Delsarte–Yudin bounds for 25 particles on the sphere S² with the flat-topped repulsion exp(−(r/0.8)⁴)

N = 25 classical particles lie on the unit sphere in ℝ³, and r is the chord between two. The energy E sums exp(−(r/0.8)⁴) over all 300 pairs, and E₀ is its minimum. Particles may coincide.

Bounds are rounded outwards (lower ones down, upper ones up). Gaps and the slack on the trial come from the printed bounds, and shares of the slack are rounded so that they add up.

Write exp(−(r/0.8)⁴) as f(t), with t = x·y = 1 − r²/2. The zonal polynomials of S² are P₁ = t, P₂ = (3t² − 1)/2, P₃ = (5t³ − 3t)/2, P₄ = (35t⁴ − 30t² + 3)/8, P₅ = (63t⁵ − 70t³ + 15t)/8, … By the addition theorem, each structure factor S_k = 1 + (2/25) Σ_pairs P_k(t) is a sum of squares. For h = Σ c_k P_k,
E = 312.5 c₀ − 12.5 h(1) + Σ_pairs (f − h) + 12.5 Σ_(k≥1) c_k S_k,
so E₀ ≥ 312.5 c₀ − 12.5 h(1) if h ≤ f and c₁, c₂, … ≥ 0. Numerically f = 0.142 + 0.349 P₁ + 0.379 P₂ + 0.253 P₃ + 0.0733 P₄ − 0.0536 P₅ − 0.0891 P₆ − 0.0603 P₇ + … The negative P₅ term rules out h = f.

Linear programs find h, and interval arithmetic proves h ≤ f. The dual optimum (uncertified) gives a particle w partners at each contact point t, and its first negative S_k shows the least degree worth trying next.
degree | t (w) with w ≥ 0.01 | f(t) | lower bound | next S_k ≤ −0.002 (k ≤ 30) | seconds
1 | −0.042 (24) | 2×10⁻⁵ | 0.007 | S₂ = −11 | 0.02
2 | −1 (6), 0.275 (18) | <10⁻¹², 0.006 | 1.3 | S₃ = −11 | 0.03
3 | −0.599 (11.9), 0.504 (12.1) | 1×10⁻¹¹, 0.09 | 13.66 | S₄ = −7.4 | 0.04
4 | −1 (2.1), −0.443 (10.5), 0.451 (10.4), 1 (1.1) | <10⁻¹², 1×10⁻⁹, 0.053, 1 | 20.125 | S₅ = −0.21 | 0.03
5 | −1 (2.1), −0.447 (10.4), 0.447 (10.4), 1 (1.1) | <10⁻¹², 1×10⁻⁹, 0.05, 1 | 20.128 | – | 0.03

The best of 300 descents puts the particles on 12 sites, to within r = 0.02: 1 site holding 3 and 11 sites holding 2. Pairs of sites lie at t = −1 (×1), −0.999 (×5), −0.482 (×5), −0.457 (×5), −0.443 (×10), −0.432 (×5), −0.425 (×5), 0.425 (×5), 0.434 (×5), 0.453 (×5), 0.457 (×15). Its S_k start 0.019, 0.028, 0.041, 0.061, 0.10, 11, 0.018. Its verified energy gives 20.128 ≤ E₀ ≤ 20.517. Relative to the upper bound, the gap is 100% at degree 1, 94% at 2, 33% at 3, 1.9% at 4 and 1.9% at 5.

A short certificate is exactly
h = 0.10437 + 0.2783 P₁ + 0.3146 P₂ + 0.2217 P₃ + 0.081 P₄,
with h ≤ f proved on 17 subintervals. It has h(1) = 0.99997 against f(1) = 1, so E₀ ≥ 20.116. Its slack on the trial is 0.401. From unrounded values, the S_k supply 87.6% of that, including S₁ (16.2%), S₂ (27.5%), S₃ (28.4%) and S₄ (15.5%). The table shares out the rest, assigning the trial's pairs to the nearest local minimum of f − h.
t | P₁, P₂, P₃, P₄ | f | h | pairs | share of slack
−1 | −1, 1, −1, 1 | <10⁻¹² | −0.00003 | 26 | 0.6%
−0.444 | −0.444, −0.204, 0.447, −0.194 | 1×10⁻⁹ | −0.00006 | 130 | 3.7%
0.451 | 0.451, −0.195, −0.447, −0.207 | 0.05269 | 0.05268 | 130 | 8.0%
1 | 1, 1, 1, 1 | 1.00000 | 0.99997 | 14 | 0.1%

The same h gives E₀ ≥ 0.052185N² − 0.499985N for every N.
N | lower | trial's sites × occupancy | upper
23 | 16.106 | 11×2 + 1×1 | 16.475
24 | 18.058 | 1×3 + 10×2 + 1×1 | 18.866
25 | 20.116 | 1×3 + 11×2 | 20.517
26 | 22.277 | 2×3 + 10×2 | 22.975
27 | 24.543 | 3×3 + 9×2 | 25.442

Must particles come close? If all pairs have r ≥ r₀, h ≤ f is only needed there, and degree 30 gives E ≥ 20.147 for r₀ = 0.02, E ≥ 20.248 for r₀ = 0.05 and E ≥ 20.615 for r₀ = 0.1. The last exceeds the upper bound, so every ground state has a pair with r < 0.1.